Nucleation of superconductivity in a film in a stepped magnetic field

The linearized Ginzburg–Landau operator H = −∂²/∂x² + (−i∂/∂y − A(x))² + V(x) acts in the continuum strip, with ∂ψ/∂x = 0 at x = 0 and ∂ψ/∂x = 0 at x = 2.5. The field B = A′ is 0.5 for 0 < x < 1.5 and 0 for 1.5 < x < 2.5, and A(0) = 0. V is −0.5 for 0 < x < 1.5, and otherwise 0. Enclose E, the bottom of the spectrum.

Bounds are rounded outwards (lower ones down, upper ones up), and the least values of G and the parabolas' minima are rounded down. Gaps come from the printed numbers.

Here A = ½x and 0.75 in turn. For ψ = e^(iky)f(x), the potential for f is (A − k)² + V, with lowest level E(k).

From above, take f = 63 + 4x − 4x² on 0 < x < 2.5.
x | ∫f² | ∫f′² | ∫Af² | ∫A²f²
0 to 1.5 | 59553/10 | 24 | 175851/80 | 1215243/1120
1.5 to 2.5 | 45008/15 | 448/3 | 11252/5 | 8439/5
The best k is ⟨A⟩ ≈ 0.4967, with energy 0.0194 + 0.3096 − 0.2467 − 0.3325 (the last from V), so E ≤ −0.250.

At k = 0.5, for any continuous F, expanding ∫(f′ + Ff)² ≥ 0 bounds E(k) by the least of G = F′ − F² + (A − 0.5)² + V.
x | F | G | least
0 to 0.25 | 0.08x | −0.17 − 0.5x + 0.2436x² | −0.280
0.25 to 0.5 | −0.02 + 0.16x | −0.0904 − 0.4936x + 0.2244x² | −0.282
0.5 to 0.75 | −0.04 + 0.2x | −0.0516 − 0.484x + 0.21x² | −0.297
0.75 to 1 | −0.07 + 0.24x | −0.0149 − 0.4664x + 0.1924x² | −0.289
1 to 1.25 | −0.07 + 0.24x | −0.0149 − 0.4664x + 0.1924x² | −0.298
1.25 to 1.5 | −0.07 + 0.24x | −0.0149 − 0.4664x + 0.1924x² | −0.298
1.5 to 1.75 | 0.65 − 0.24x | −0.6 + 0.312x − 0.0576x² | −0.262
1.75 to 2 | 0.72 − 0.28x | −0.7359 + 0.4032x − 0.0784x² | −0.271
2 to 2.25 | 0.8 − 0.32x | −0.8975 + 0.512x − 0.1024x² | −0.284
2.25 to 2.5 | 0.8 − 0.32x | −0.8975 + 0.512x − 0.1024x² | −0.264
The boundary terms have the right sign, as F(0) = 0 ≥ 0 and F(2.5) = 0 ≤ 0, so E(0.5) ≥ −0.298, against an uncertified estimate of −0.263.

A ranges from 0 to 0.75, and beyond those k the potential only rises. In between, E(k) − k² is a minimum of functions linear in k, so it's concave and lies above its chords. Fine step potentials bound E(k) at each node:
k | E(k) ≥ | parabola below E back to the last node (rounded) | its minimum
0 | −0.073 | – | –
0.4 | −0.260 | k² − 0.8675k − 0.0730 | −0.260 at 0.4
0.5 | −0.263 | k² − 0.9300k − 0.0480 | −0.265 at 0.47
0.75 | −0.196 | k² − 0.9820k − 0.0220 | −0.263 at 0.5
The weakest stretch, 0.4 to 0.5, gives E ≥ −0.265.

Finite elements at k = 0.469 give E ≤ −0.263697. Adding nodes where the bound is weakest, with each E(k) bounded to five places:
nodes | weakest k | lower | gap/max abs(B) | seconds
2 | 0.46 | −0.282 | 0.037 | 0.05
4 | 0.47 | −0.26401 | 6.3e-4 | 0.09
6 | 0.47 | −0.263714 | 3.4e-5 | 0.1
With 6 nodes, the parabolas stay above the unrounded upper bound outside [0.46, 0.5], so any minimizing k lies there.

At k = 0.469, ⟨x⟩ ≈ 1.07, ⟨(A − k)²⟩ ≈ 0.0644 and E″ ≈ 1.7, and the regions hold 0.7091 and 0.2909 of the state (uncertified). The commutator bound H ≥ B + V ≥ 0 is false here, as it omits a boundary term.